Testing the pair occupations of four fermion modes

Let pᵢ = ⟨nᵢ⟩ and pᵢⱼ = ⟨nᵢnⱼ⟩, in percent. Does any state, with any mixture of particle numbers, have these values?
  (a) p₁ = 46, p₂ = 58, p₃ = 50, p₄ = 50, p₁₂ = 16, p₁₃ = 14, p₁₄ = 14, p₂₃ = 22, p₂₄ = 30, p₃₄ = 30
  (b) p₁ = 56, p₂ = 50, p₃ = 36, p₄ = 42, p₁₂ = 34, p₁₃ = 30, p₁₄ = 30, p₂₃ = 10, p₂₄ = 14, p₃₄ = 10
  (c) p₁ = 50, p₂ = 60, p₃ = 70, p₄ = 25, p₁₂ = 30, p₁₃ = 40, p₁₄ = 10, p₂₃ = 45, p₂₄ = 15, p₃₄ = 0
  (d) p₁ = 52, p₂ = 32, p₃ = 18, p₄ = 48, p₁₂ = 14, p₁₃ = 18, p₁₄ = 34, p₂₃ = 14, p₂₄ = 14, p₃₄ = 14

(a) A two-body density matrix must obey the N-representability conditions D, G and Q. Their diagonal parts say that a pair's four outcomes have nonnegative probabilities, pᵢⱼ, pᵢ − pᵢⱼ, pⱼ − pᵢⱼ and 100 − pᵢ − pⱼ + pᵢⱼ:
modes | both | first only | second only | neither
1 2 | 16 | 30 | 42 | 12
1 3 | 14 | 32 | 36 | 18
1 4 | 14 | 32 | 36 | 18
2 3 | 22 | 36 | 28 | 14
2 4 | 30 | 28 | 20 | 22
3 4 | 30 | 20 | 20 | 30
For three modes, the unknown ⟨nᵢnⱼnₖ⟩ cancels between opposite outcomes. All three agree with probability 100 − pᵢ − pⱼ − pₖ + pᵢⱼ + pᵢₖ + pⱼₖ (the T1 condition), and i alone differs with pᵢ − pᵢⱼ − pᵢₖ + pⱼₖ (T2):
modes | agree | each alone differs
1 2 3 | −2 | 38, 34, 30
1 2 4 | 6 | 46, 26, 22
1 3 4 | 12 | 48, 20, 20
2 3 4 | 24 | 36, 28, 12

The negative entry for modes 1, 2 and 3 rules them out. In another form, X = n₁ + n₂ + n₃ − 1 is a whole number, so X(X − 1)/2 ≥ 0. As n² = n, its mean in percent would be
  100 − p₁ − p₂ − p₃ + p₁₂ + p₁₃ + p₂₃ = 100 − 46 − 58 − 50 + 16 + 14 + 22 = −2,
so no state has these values.

(b) For pairs:
modes | both | first only | second only | neither
1 2 | 34 | 22 | 16 | 28
1 3 | 30 | 26 | 6 | 38
1 4 | 30 | 26 | 12 | 32
2 3 | 10 | 40 | 26 | 24
2 4 | 14 | 36 | 28 | 22
3 4 | 10 | 26 | 32 | 32
For triples:
modes | agree | each alone differs
1 2 3 | 32 | 2, 36, 30
1 2 4 | 30 | 6, 32, 32
1 3 4 | 36 | 6, 26, 32
2 3 4 | 6 | 36, 30, 28

All pass. But X = −n₁ + n₂ + n₃ + n₄ is a whole number, so X(X − 1)/2 ≥ 0. Its mean in percent would be
  p₁ − p₁₂ − p₁₃ − p₁₄ + p₂₃ + p₂₄ + p₃₄ = 56 − 34 − 30 − 30 + 10 + 14 + 10 = −4,
so no state has these values.

(c) For pairs:
modes | both | first only | second only | neither
1 2 | 30 | 20 | 30 | 20
1 3 | 40 | 10 | 30 | 20
1 4 | 10 | 40 | 15 | 35
2 3 | 45 | 15 | 25 | 15
2 4 | 15 | 45 | 10 | 30
3 4 | 0 | 70 | 25 | 5
For triples:
modes | agree | each alone differs
1 2 3 | 35 | 25, 25, 15
1 2 4 | 20 | 25, 25, 30
1 3 4 | 5 | 0, 40, 55
2 3 4 | 5 | 0, 40, 55

All pass, and a mixture of occupations has these values: 5% 0000, 15% 0010, 15% 0101, 15% 0110, 10% 1001, 10% 1010, 30% 1110.

(d) For pairs:
modes | both | first only | second only | neither
1 2 | 14 | 38 | 18 | 30
1 3 | 18 | 34 | 0 | 48
1 4 | 34 | 18 | 14 | 34
2 3 | 14 | 18 | 4 | 64
2 4 | 14 | 18 | 34 | 34
3 4 | 14 | 4 | 34 | 48
For triples:
modes | agree | each alone differs
1 2 3 | 44 | 34, 22, 0
1 2 4 | 30 | 18, 38, 14
1 3 4 | 48 | 14, 20, 18
2 3 4 | 44 | 18, 4, 34

All pass, and a mixture of occupations has these values: 16% 0000, 14% 0001, 18% 0100, 14% 1000, 20% 1001, 4% 1010, 14% 1111.